The saturation field of the spin-2 XXZ chain with single-ion anisotropy and biquadratic exchange

Each site n ∈ ℤ has a spin Sₙ of length 2 (ħ = 1), and

H = H₀ − h Sᶻ_total, with H₀ = Σₙ [SˣₙSˣₙ₊₁ + SʸₙSʸₙ₊₁ + 3 SᶻₙSᶻₙ₊₁ + (Sᶻₙ)² − 0.2 (Sₙ·Sₙ₊₁)²].

Bracket h_sat, the least h at which the polarized state is a ground state.

Bounds and percentage ranges are rounded outwards (lower ends down, upper ends up). Excesses come from the printed numbers.

The polarized state has ⟨H₀⟩ = 3 × 4 + 4 − 0.2 × 16 = 12.8 per site. A magnon (one spin lowered by a step) of momentum k costs h + T(k), with T(k) = −11.8 + 0.8 cos k.

With u = cos k, h + T = h + 0.8u − 11.8. This is h − 11 at k = 0 and h − 12.6 at k = π. Over all k, the largest root in h occurs at k = π. Below it a magnon lowers the energy, so h_sat ≥ h₁ = 12.6, where h + T = 0.8(u + 1).

N magnons that change H₀ by E prove h_sat ≥ −E/N. A site named twice is lowered twice. On Bloch sums of the magnon pairs S₁S₁, S₁S₂, S₁S₃ and S₁S₄ with momentum 0, H₀ changes by [[−26.4, 1.6√6, 0, 0], [1.6√6, −23.2, 0.8, 0], [0, 0.8, −23.6, 0.8], [0, 0, 0.8, −23.6]], with lowest level at most −29.0707, so h_sat ≥ 14.5353, above h₁. Each row below limits the span from the first magnon to the last, in sites, which cramps the larger N.

N | greatest span | states | momentum | mean span | h_sat ≥ | above h₁?
2 | 48 | 49 | 0 | 0.3 | 14.5353 | yes
3 | 24 | 325 | π | 0.8 | 14.7414 | yes
4 | 12 | 455 | 0 | 3.5 | 14.5405 | yes
5 | 8 | 494 | π | 4.3 | 14.6327 | yes
6 | 6 | 449 | 0 | 4.2 | 14.6224 | yes

The three magnons favour S₁S₁S₁ (38%), S₁S₁S₂ (23%) and S₁S₂S₂ (23%), with the rest spread over other configurations.

From above, H is the sum of the translates of

K = Sˣ₁Sˣ₂ + Sʸ₁Sʸ₂ + 3 Sᶻ₁Sᶻ₂ + (1/2) [(Sᶻ₁)² + (Sᶻ₂)²] − (1/5) (S₁·S₂)² − h[(1/2) (Sᶻ₁ + Sᶻ₂)],

whose polarized state lies below all its states with 1, 2, 3 and 4 magnons beyond h ≈ 12.600, 15.214, 15.466 and 14.169 respectively (no larger number needs more than the highest of these), so h_sat ≤ 15.466. Longer runs of sites, and added terms that cancel between translates, give these upper bounds:

cluster | equal shares | best terms added | excess over 14.7414 | time
S₁S₂ | 15.466 | 15.466 | 4.9% | 0.1 s
S₁S₂S₃ | 19.556 | 15.118 | 2.6% | 0.2 s
S₁…S₄ | 18.269 | 14.882 | 0.95% | 1 s

So 14.7414 ≤ h_sat ≤ 14.882, which exceeds h₁ by 16.9 to 18.2%. The lower bound comes from the row with N = 3 and greatest span 24, and the upper from the row S₁…S₄, by separate certificates that are not printed.

With coupling g on (Sₙ·Sₙ₊₁)², and 2, 3 and 4 magnons kept within spans of only 32, 16 and 10 sites, which can understate or hide their binding:

g | h₁ | reached at | from 2 to 4 magnons | best upper bound on S₁S₂S₃
−0.1 | 15.8 | k = π | 15.8153 (N = 2) | 15.8809
−0.3 | 11 | k = 0 | 14.6442 (N = 3) | 15.0696
−0.4 | 11 | k = 0 | 15.0014 (N = 4) | 15.5516
−0.6 | 11 | k = 0 | 16.0005 (N = 4) | 16.5608
−0.8 | 11 | k = 0 | 17.0421 (N = 4) | 17.6047